Ranking eight arrangements of BeH₆⁸⁺ at R = 1.5 bohr

Two electrons move in the continuum around fixed charges Z = 4, 1, 1, 1, 1, 1 and 1. In atomic units Ĥ is the sum of h = −∇²/2 − ΣZ/r for each electron and the Coulomb energies among the electrons and among the centres. With R = 1.5, the shapes are:
(a) H(1), H(2), H(3), Be, H(4), H(5) and H(6) lie on a line in that order, with spacing R (D∞h)
(b) H(1), H(2), Be, H(3), H(4), H(5) and H(6) lie on a line in that order, with spacing R (C∞v)
(c) H(1), Be, H(2), H(3), H(4), H(5) and H(6) lie on a line in that order, with spacing R (C∞v)
(d) Be, H(1), H(2), H(3), H(4), H(5) and H(6) lie on a line in that order, with spacing R (C∞v)
(e) Be and H(1) are the poles of a pentagonal bipyramid with every edge R, and H(2), H(3), H(4), H(5) and H(6) go round its equator (C5v)
(f) H(1), H(2), H(3), H(4), H(5) and H(6) go round a regular hexagon, at a distance R from Be at its centre (D6h, in the xy plane, with H(1) at (1.50, 0, 0))
(g) Be and H(2) are the poles of a regular octahedron and H(3), H(4), H(5) and H(6) go round its equator, all at a distance R from H(1) at its centre (C4v, with H(3) at (1.50, 0, −0.45))
(h) H(1) and H(2) are the poles of a regular octahedron and H(3), H(4), H(5) and H(6) go round its equator, all at a distance R from Be at its centre (Oh)
How are their lowest singlets and triplets ordered?

Bounds are rounded outwards (lower ones down, upper ones up). Widths come from the printed bounds.

Each shape's own Coulomb energy, and certified bounds on its lowest one-electron levels, are:

shape | centres' energy | lower bounds on the levels of h
(a) | 4·1/1.5 + 2·4/1.5 + 3·1/3 + 2·4/3 + 2·1/4.5 + 2·4/4.5 + 3·1/6 + 2·1/7.5 + 1/9 ≈ 14.767 | 1σg −10.480, 1σu −4.849, 2σg −4.592
(b) | 4·1/1.5 + 2·4/1.5 + 3·1/3 + 2·4/3 + 3·1/4.5 + 4/4.5 + 2·1/6 + 4/6 + 2·1/7.5 + 1/9 = 14.6 | 1σ −10.419, 2σ −4.815, 3σ −4.505
(c) | 4·1/1.5 + 2·4/1.5 + 4·1/3 + 4/3 + 3·1/4.5 + 4/4.5 + 2·1/6 + 4/6 + 1/7.5 + 4/7.5 + 1/9 = 14 | 1σ −10.199, 2σ −4.701, 3σ −4.173
(d) | 5·1/1.5 + 4/1.5 + 4·1/3 + 4/3 + 3·1/4.5 + 4/4.5 + 2·1/6 + 4/6 + 1/7.5 + 4/7.5 + 4/9 ≈ 12.333 | 1σ −9.645, 2σ −4.427, 3σ −3.706
(e) | 10·1/1.5 + 5·4/1.5 + 4/1.5772 + 5·1/2.4271 ≈ 24.596 | 1a₁ −11.991, 2a₁ −6.864, 1e₁ −6.162
(f) | 6·1/1.5 + 6·4/1.5 + 6·1/2.598 + 3·1/3 ≈ 23.309 | 1a₁g −12.003, 1e₁u −6.126, 2a₁g −5.923
(g) | 5·1/1.5 + 4/1.5 + 8·1/2.1213 + 4·4/2.1213 + 2·1/3 + 4/3 ≈ 19.314 | 1a₁ −10.910, 2a₁ −6.191, 1e −5.081
(h) | 6·4/1.5 + 12·1/2.1213 + 3·1/3 ≈ 22.657 | 1a₁g −12.002, 1t₁u −5.898, 2a₁g −5.791

The electrons' repulsion is positive, so filling those levels gives a lower bound, called bare. Bazley's bound restores part of the repulsion, by the Cauchy–Schwarz inequality 1/r₁₂ ≥ (Q r₁₂ Q)⁻¹ on a set Q of orbital pairs. Correlated Gaussians give the upper bound. If that lies below Bazley's bound ρ on the next level of the same symmetry (or a later one, if several are treated together), their residual, weighted by the inverse kinetic energy, gives a third lower bound (Temple and Lehmann). The lowest singlet has no node and so is totally symmetric, while for other spins the lower bounds are taken over every symmetry and Gaussians are tried in the likeliest. The leading configurations' weights are uncertified. Energies below include the centres' own, unrounded. Each enclosure's width is divided by the difference between the table's highest and lowest upper bounds, and braces group overlapping enclosures.

singlet | lowest found | bare | Bazley | best enclosure | width
(a) | ¹Σg⁺ (1σg)² 98% | −6.194 | −4.057 | [−3.78131762, −3.78131081] | 0.000090%
(b) | ¹Σ⁺ (1σ)² 98% | −6.238 | −4.122 | [−3.8370006, −3.8369697] | 0.00041%
(c) | ¹Σ⁺ (1σ)² 98% | −6.398 | −4.274 | [−4.0376951, −4.0376644] | 0.00041%
(d) | ¹Σ⁺ (1σ)² 98% | −6.957 | −4.837 | [−4.6023556, −4.6023397] | 0.00021%
(e) | ¹A₁ (1a₁)² 98% | 0.614 | 2.719 | [2.9409595, 2.9409901] | 0.00041%
(f) | ¹A₁g (1a₁g)² 98% | −0.697 | 1.433 | [1.6490400, 1.6491169] | 0.0010%
(g) | ¹A₁ (1a₁)² 98% | −2.507 | −0.403 | [−0.1551138, −0.1550707] | 0.00057%
(h) | ¹A₁g (1a₁g)² 98% | −1.348 | 0.784 | [0.99989, 1.00124] | 0.018%

So (d) < (c) < (b) < (a) < (g) < (h) < (f) < (e), with (d) the lowest of these by at least 0.5646446. Of 28 comparisons with the upper bounds, the bare bounds settle 17, Bazley's 25 and the best 28. Without the centres' energy the order is (f) < (h) < (e) < (g) < (a) < (b) < (c) < (d).

triplet | lowest found | bare | Bazley | best enclosure | width
(a) | ³Σu⁺ 1σg 1σu 96% | −0.563 | 0.234 | [0.27625, 0.27727] | 0.013%
(b) | ³Σ⁺ 1σ 2σ 92% | −0.634 | 0.132 | [0.17037, 0.17371] | 0.044%
(c) | ³Σ⁺ 1σ 2σ 92% | −0.900 | −0.178 | [−0.15315, −0.15205] | 0.014%
(d) | ³Σ⁺ 1σ 2σ 89% | −1.739 | −1.085 | [−1.06987, −1.06848] | 0.018%
(e) | ³A₁ 1a₁ 2a₁ 99% | 5.741 | 6.572 | [6.584961, 6.585535] | 0.0075%
(f) | ³E₁u 1a₁g 1e₁u 98% | 5.180 | 6.080 | [6.09384, 6.09515] | 0.017%
(g) | ³A₁ 1a₁ 2a₁ 98% | 2.212 | 2.909 | [2.929711, 2.930564] | 0.011%
(h) | ³A₁g 1a₁g 2a₁g 99% | 4.756 | 5.673 | [5.68108, 5.68518] | 0.054%

So (d) < (c) < (b) < (a) < (g) < (h) < (f) < (e), with (d) the lowest of these by at least 0.91533. Of 28 comparisons with the upper bounds, the bare bounds settle 23, Bazley's 28 and the best 28. Without the centres' energy the order is (e) < (f) < (h) < (g) < (a) < (b) < (c) < (d).